A particle in a polyiamond of 26 triangles

·· ·· ▼A ▲B ▼C ▲D ▼E ··
·· ▼F ▲G ▼H ▲I ▼J ▲K ▼L
▼M ▲N ▼O ▲P ▼Q ▲R ▼S ▲T
·· ·· ▲U ▼V ▲W ▼X ▲Y ▼Z

These equilateral triangles of side 1 are joined along their common edges. Bound the lowest eigenvalue λ₁ of the continuum −∇² with hard walls. Where is the particle?

Bounds are rounded outwards (lower ones down, upper ones up), and the tabulated levels μ are rounded down. Gaps come from the printed bounds.

The area is 13√3/2, so Faber–Krahn gives λ₁ ≥ 1.613. Along the three lattice directions, chord lengths ℓ are at most (4, 4, 4) in I, J and Q; (4, 4, 3) in D, H, K, P, R and S; (4, 3, 3) in B, C, G, O, V and X. Each chord costs at least π²/ℓ², |∇ψ|² is 2/3 of the three squared derivatives' sum, and no triangle, listed or not, has a smaller Σ1/ℓ² than the first, so λ₁ ≥ (2π²/3)(1/16 + 1/16 + 1/16) ≥ 1.233.

Crouzeix–Raviart functions are linear on each triangle and match only at edge midpoints. Their lowest level μ obeys μu = 16u − 4s, where s sums u over the other edges of an edge's two triangles. By Collatz–Wielandt, the largest s/u for any positive u on the 30 inner edges bounds μ from below:

edge | u | s | s/u ≤
AB | 26 | 33 + 59 = 92 | 3.539
BC | 33 | 26 + 59 + 33 = 118 | 3.576
BH | 59 | 26 + 33 + 67 + 86 = 212 | 3.594
CD | 33 | 33 + 26 + 59 = 118 | 3.576
DE | 26 | 33 + 59 = 92 | 3.539
DJ | 59 | 33 + 26 + 86 + 67 = 212 | 3.594
FG | 36 | 67 + 59 = 126 | 3.500
GH | 67 | 59 + 36 + 59 + 86 = 240 | 3.583
GO | 59 | 36 + 67 + 39 + 69 = 211 | 3.577
HI | 86 | 59 + 67 + 86 + 97 = 309 | 3.594
IJ | 86 | 59 + 86 + 97 + 67 = 309 | 3.594
IQ | 97 | 86 + 86 + 88 + 89 = 349 | 3.598
JK | 67 | 59 + 86 + 36 + 60 = 241 | 3.598
KL | 36 | 67 + 60 = 127 | 3.528
KS | 60 | 67 + 36 + 71 + 41 = 215 | 3.584
MN | 11 | 39 | 3.546
NO | 39 | 59 + 11 + 69 = 139 | 3.565
OP | 69 | 59 + 39 + 88 + 61 = 247 | 3.580
PQ | 88 | 97 + 69 + 61 + 89 = 316 | 3.591
PV | 61 | 69 + 88 + 27 + 35 = 219 | 3.591
QR | 89 | 97 + 88 + 71 + 64 = 320 | 3.596
RS | 71 | 60 + 89 + 64 + 41 = 254 | 3.578
RX | 64 | 89 + 71 + 37 + 32 = 229 | 3.579
ST | 41 | 60 + 71 + 16 = 147 | 3.586
TZ | 16 | 41 + 14 = 55 | 3.438
UV | 27 | 61 + 35 = 96 | 3.556
VW | 35 | 61 + 27 + 37 = 125 | 3.572
WX | 37 | 64 + 35 + 32 = 131 | 3.541
XY | 32 | 64 + 37 + 14 = 115 | 3.594
YZ | 14 | 16 + 32 = 48 | 3.429

So μ ≥ 16 − 4×349/97 = 156/97, from IQ. Liu's bound 1/λ₁ ≤ 1/μ + (0.1893h)² allows for what such functions miss on triangles of side h. With h = 1 it gives λ₁ ≥ 1.520. From above, take a continuous piecewise linear ψ with these values on the lattice with h = 1/2, where dots lie on the wall:

         ·   ·   ·   ·   ·   ·   ·
           ·   3   6   6   3   ·
     ·   ·   ·   9  12   9   ·   ·   ·
       ·   4  10  16  17  11   4   ·
 ·   ·   ·   9  16  20  18  11   ·
   ·   1   4  11  18  19  16   8   ·
     ·   ·   ·  10  15  15  10   4   ·
           ·   3   7   8   7   4   ·
         ·   ·   ·   ·   ·   ·   ·

With Σψ² = 4372 and Σψψ′ = 11369 over neighbouring pairs, λ₁ ≤ 32(13116 − 11369)/(13116 + 11369) ≤ 2.284. On finer meshes, the same two methods give:

h | edges | μ | lower | upper | gap/upper | time
1/2 | 138 | 1.898 | 1.866 | 2.274 | 18% | 10 ms
1/4 | 588 | 1.992 | 1.983 | 2.136 | 7.2% | 10 ms
1/8 | 2424 | 2.0307 | 2.028 | 2.088 | 2.9% | 40 ms
1/16 | 9840 | 2.046 | 2.045 | 2.070 | 1.2% | 0.4 s (also bounding λ₂ to λ₅)

Given λ₂ ≥ 4.62 from the last mesh, Lehmann–Goerisch with 2385 quartic functions narrows this to 2.057629 ≤ λ₁ ≤ 2.057728.

From the largest down, the probabilities in the best trial state, and in brackets those of the Crouzeix–Raviart eigenvector at h = 1 (both uncertified), are Q 15.6% (13.4%), I 14.2% (13.0%), R 11.6% (9.0%), P 8.2% (8.6%), J 7.9% (8.3%), H 7.3% (8.2%), S 6.2% (5.4%), X 4.5% (3.3%), K 4.3% (4.9%), O 3.7% (5.0%), G 3.5% (4.8%), V 2.6% (3.0%) and the other 14 together 10.4% (13.1%).